Three different atoms in a one-dimensional trap

Atoms A, B and C of masses 1, 4 and 4 move on a continuous line, each in a harmonic trap with ħ = ω = 1. Pairs repel by gδ(x − x′), with g(AB) = 3, g(AC) = 10 and g(BC) = 2. E is the lowest level of even parity of the internal motion, without the centre of mass's ½.

Bounds are rounded outwards (lower ones down, upper ones up). Gaps come from the printed numbers.

In mass-scaled coordinates this is a plane oscillator, where a pair of reduced mass μ makes a δ line of strength γ = g√μ: 3√(4/5) = 2.6833 for AB, 10√(4/5) = 8.9443 for AC and 2√2 = 2.8284 for BC. Each ordering fills a wedge of angle φ, with cos²φ = (4/5) × (4/5)/1² = 16/25 (36.87°) for BAC, cos²φ = (4/5) × 2/4² = 1/10 (71.57°) for ABC and cos²φ = (4/5) × 2/4² = 1/10 (71.57°) for ACB. Free levels are 1, 3, 3, 3, 5, 5, 5, 5, …, and hard cores on all three pairs give 1 + 180°/71.57° in ABC, so 1 ≤ E ≤ 3.516.

In the free state with (0, 0) quanta along and across AB, √π V = 2.6833 + 8.9443 + 2.8284 ≈ 14.456, so first order estimates 1 + 14.456/√π = 9.156, beyond even the hard-core value.

Weinstein weakens each line by letting it act on only n Hermite modes. With G their free resolvent, each negative eigenvalue of 1/γ + G(ε) is a level lifted above ε. Take ε = 2.34 and the mode exp(−x²/2), which leaves 1.84 for the motion across. On one line G = Γ(−0.67)/2Γ(−0.17) = 0.3034. Between lines √π G = Σⱼ C(2j, j) 4⁻ʲ cos²ʲφ/(2j + 1 − ε):
AB and AC: −1/1.34 + (8/25)/0.66 + (96/625)/2.66 + (256/3125)/4.66 + 0.0459/6.66 + …, so the whole series gives G = −0.0977
AB and BC: −1/1.34 + (1/20)/0.66 + (3/800)/2.66 + (1/3200)/4.66 + 2.73×10⁻⁵/6.66 + …, so G = −0.3775
AC and BC: −1/1.34 + (1/20)/0.66 + (3/800)/2.66 + (1/3200)/4.66 + 2.73×10⁻⁵/6.66 + …, so G = −0.3775.
On AB, AC and BC, 1/γ + G = [[0.3727 + 0.3034, −0.0977, −0.3775], [−0.0977, 0.1118 + 0.3034, −0.3775], [−0.3775, −0.3775, 0.3536 + 0.3034]], with eigenvalues −0.0073, 0.644 and 1.11. Of one free level under 2.34, none can stay, so E ≥ 2.34. At 2.39, [[0.729, −0.059, −0.359], [−0.059, 0.468, −0.359], [−0.359, −0.359, 0.710]] lifts zero of one, too few.

Rayleigh–Ritz with polynomials in each wedge's polar coordinates gives upper bounds. Gaps are relative to the shift from 1, about 1.90.
n | trial functions | lower | upper | gap | time
1 | 7 | 2.34 | 3.13 | 42% | 0.12 s
2 | 19 | 2.857 | 2.902 | 2.4% | 0.14 s
4 | 61 | 2.8937 | 2.8992 | 0.29% | 0.18 s
8 | 127 | 2.8979 | 2.8992 | 0.068% | 0.27 s
16 | 271 | 2.89886 | 2.89919 | 0.017% | 0.54 s
32 | 433 | 2.899093 | 2.899190 | 0.0051% | 1.4 s
So 2.899093 ≤ E ≤ 2.899190. Eight modes give 2.422 without AB (whose trial ⟨V⟩ is 0.128), 2.256 without AC (whose trial ⟨V⟩ is 0.053) and 2.111 without BC (whose trial ⟨V⟩ is 0.297).

The same methods enclose the other low levels of this symmetry.
level | free | bounds (lower at n = 8) | all cores hard
second | 3 | [3.383875, 3.383887] | 1 + 180°/71.57° ≈ 3.515 in ACB
third | 3 | [4.7771, 4.7810] | 3 + 180°/71.57° ≈ 5.515 in ABC
fourth | 3 | [4.86408, 4.86456] | 3 + 180°/71.57° ≈ 5.515 in ACB
fifth | 5 | [5.366647, 5.366692] | 1 + 180°/36.87° ≈ 5.882 in BAC
sixth | 5 | [5.593996, 5.594031] | 1 + 360°/71.57° ≈ 6.030 in ABC

Scaling all couplings:
g(AB), g(AC), g(BC) | lower at n = 16 | upper
0.3, 1, 0.2 | 1.615062 | 1.615130
1.5, 5, 1 | 2.52367 | 2.52406
6, 20, 4 | 3.17259 | 3.17278
30, 100, 20 | 3.442408 | 3.442456